The first gap of a non-separable two-dimensional optical lattice, without searching the zone

An atom in the infinite continuum has H = −(∂x² + ∂y²) + V, of period 2π in each coordinate, with

V = −C₁ − 1.5 C₂ − 0.3 C₃ − 0.5 C₄
C₁ = cos x
C₂ = cos y
C₃ = cos x cos y
C₄ = cos 2x cos y

All quantities are dimensionless, and Eₙ(k) is the nth Bloch level. Bound Δ = min E₂(k) − max E₁(k).

Bounds are rounded outwards (lower ones down, upper ones up). Percentages and bounds on Δ come from the printed numbers.

First compare with separable potentials. For factors in [−1, 1], a product falls short of 1 by at most the sum of their shortfalls, and is at most the mean of their squares. Both bounds are exact at the origin:

−1 + cos x + cos y ≤ C₃ ≤ 1/2 + (1/4) cos 2x + (1/4) cos 2y
−1 + cos 2x + cos y ≤ C₄ ≤ 1/2 + (1/4) cos 4x + (1/4) cos 2y
V ≥ V₋ = −0.4 − cos x − 0.075 cos 2x − 0.125 cos 4x − 1.5 cos y − 0.2 cos 2y
V ≤ V₊ = 0.8 − 1.3 cos x − 0.5 cos 2x − 2.3 cos y

Their bands are sums of one-dimensional bands, whose edges are periodic or antiperiodic levels. Leaving out the constants:

axis | V₋: band 1 starts above | V₋: band 2 starts above | V₊: band 1 ends below
x | −0.394 | 0.614 | −0.704
y | −0.766 | 0.694 | −1.292

So E₁ ≤ 0.8 − 0.704 − 1.292 = −1.196 and, exciting along x, E₂ ≥ −0.4 + 0.614 − 0.766 = −0.552. That proves Δ ≥ 0.644.

Next put walls at x, y = ±π. Every Bloch state is allowed by free (Neumann) walls, and every state within hard (Dirichlet) walls obeys any Bloch condition. So at all k, E₂ is at least the second free level N₂, and E₁ at most the first hard level D₁. The box's states separate by parity. Term by term, V ≥ v = −(1×1 + 1.5×1 + 0.3×1 + 0.5×1) = −3.3.

The factor cosⁿ(x/2) vanishes on the walls, and has ⟨−∂x²⟩ = n²/(8n − 4) and ⟨cos hx⟩ = n!²/[(n − h)!(n + h)!]. The product with n = 3 and 3 has kinetic energy 9/20 + 9/20, and ⟨C₁⟩ = 3/4, ⟨C₂⟩ = 3/4, ⟨C₃⟩ = 9/16 and ⟨C₄⟩ = 9/40. So D₁ ≤ −1.256, which with the bound from V₋ gives Δ ≥ 0.704.

N₂ is the least of the second all-even free level and the other parities' lowest ones. To see how one is bounded, take the lowest that is odd only in x.

function | kinetic energy t | mean square
f₁ = sin(x/2) | 0.25 | 1/2
f₂ = sin(x/2) cos y | 1.25 | 1/4
f₃ = sin(3x/2) | 2.25 | 1/2
f₄ = sin(3x/2) cos y | 3.25 | 1/4
f₅ = sin(x/2) cos 2y | 4.25 | 1/4
f₆ = sin(5x/2) | 6.25 | 1/2
f₇ = sin(3x/2) cos 2y | 6.25 | 1/4
f₈ = sin(5x/2) cos y | 7.25 | 1/4
f₉ = sin(5x/2) cos 2y | 10.25 | 1/4

C₁f₁ = −(1/2) f₁ + (1/2) f₃
C₂f₁ = f₂
C₃f₁ = −(1/2) f₂ + (1/2) f₄
C₄f₁ = −(1/2) f₄ + (1/2) f₈
Vf₁ = 0.5 f₁ − 1.35 f₂ − 0.5 f₃ + 0.1 f₄ − 0.25 f₈
C₁f₂ = −(1/2) f₂ + (1/2) f₄
C₂f₂ = (1/2) f₁ + (1/2) f₅
C₃f₂ = −(1/4) f₁ + (1/4) f₃ − (1/4) f₅ + (1/4) f₇
C₄f₂ = −(1/4) f₃ + (1/4) f₆ − (1/4) f₇ + (1/4) f₉
Vf₂ = −0.675 f₁ + 0.5 f₂ + 0.05 f₃ − 0.5 f₄ − 0.675 f₅ − 0.125 f₆ + 0.05 f₇ − 0.125 f₉

Orthogonal to f₁ and f₂, H ≥ t + v ≥ 2.25 − 3.3 = −1.05. So E = −1.2 is a lower bound if the Schur complement of H − E on f₁ and f₂ is nonnegative. Each other function lowers that by at most the product of its couplings over t + v − E, which leaves 1/2 × [[a, b], [b, c]], with
a = 1.95 − 0.25/0.15 − 0.005/1.15 − 0.03125/5.15 ≥ 0.272
c = 1.475 − 0.0025/0.15 − 0.125/1.15 − 0.2278125/2.15 − 0.016875/4.15 − 0.0078125/8.15 ≥ 1.238
|b| = |−0.675 + 0.025/0.15 + 0.025/1.15| ≤ 0.487
As a > 0 and ac ≥ b², this level is at least −1.2. That is no better than the −0.552 from V₋.

In large bases of sines and cosines, Ritz's method and a Schur complement, with V ≥ −3.3 on the omitted functions, give:

walls | first function | its energy | lowest level | second level
free | 1 | 0 | [−1.321, −1.320] | [0.582, 0.583]
free | sin(y/2) | 1 | [0.220, 0.221] | –
free | sin(x/2) | 0.75 | [−0.00066, −0.00065] | –
free | sin(x/2) sin(y/2) | 1.675 | [1.218, 1.219] | –
hard | cos(x/2) cos(y/2) | −0.825 | [−1.29868, −1.29867] | –

So N₂ ≥ −0.00066, from the sin(x/2) level, D₁ ≤ −1.29867, and Δ ≥ 1.29801. Conversely, E₂ ≤ −0.00065 at k = (1/2, 0) and E₁ ≥ −1.29868 at (1/2, 1/2), so Δ ≤ 1.29803. Reflected in the walls, a box's states are Bloch states, and here the walls lose nothing within the precision. Smaller bases, with at least one function for each level, fall short of that upper bound on Δ as follows.

kinetic energy up to | free functions | N₂ ≥ | D₁ ≤ | Δ ≥ | relative shortfall | time
1 | 6 | −2.37 | −0.82 | −1.55 | 219% | 8 ms
2.5 | 13 | −0.72 | −1.22 | 0.50 | 61% | 16 ms
5 | 22 | −0.017 | −1.269 | 1.252 | 3.5% | 8 ms
10 | 39 | −0.0015 | −1.2976 | 1.2961 | 0.15% | 9 ms
20 | 71 | −0.00066 | −1.29866 | 1.29800 | 0.0023% | 11 ms

Moving one pair of walls to 0 and 2π gives N₂ ≥ −1.306 and D₁ ≤ 0.017 for x; N₂ ≥ −1.314 and D₁ ≤ 0.25 for y. Each of these fails to separate the bands.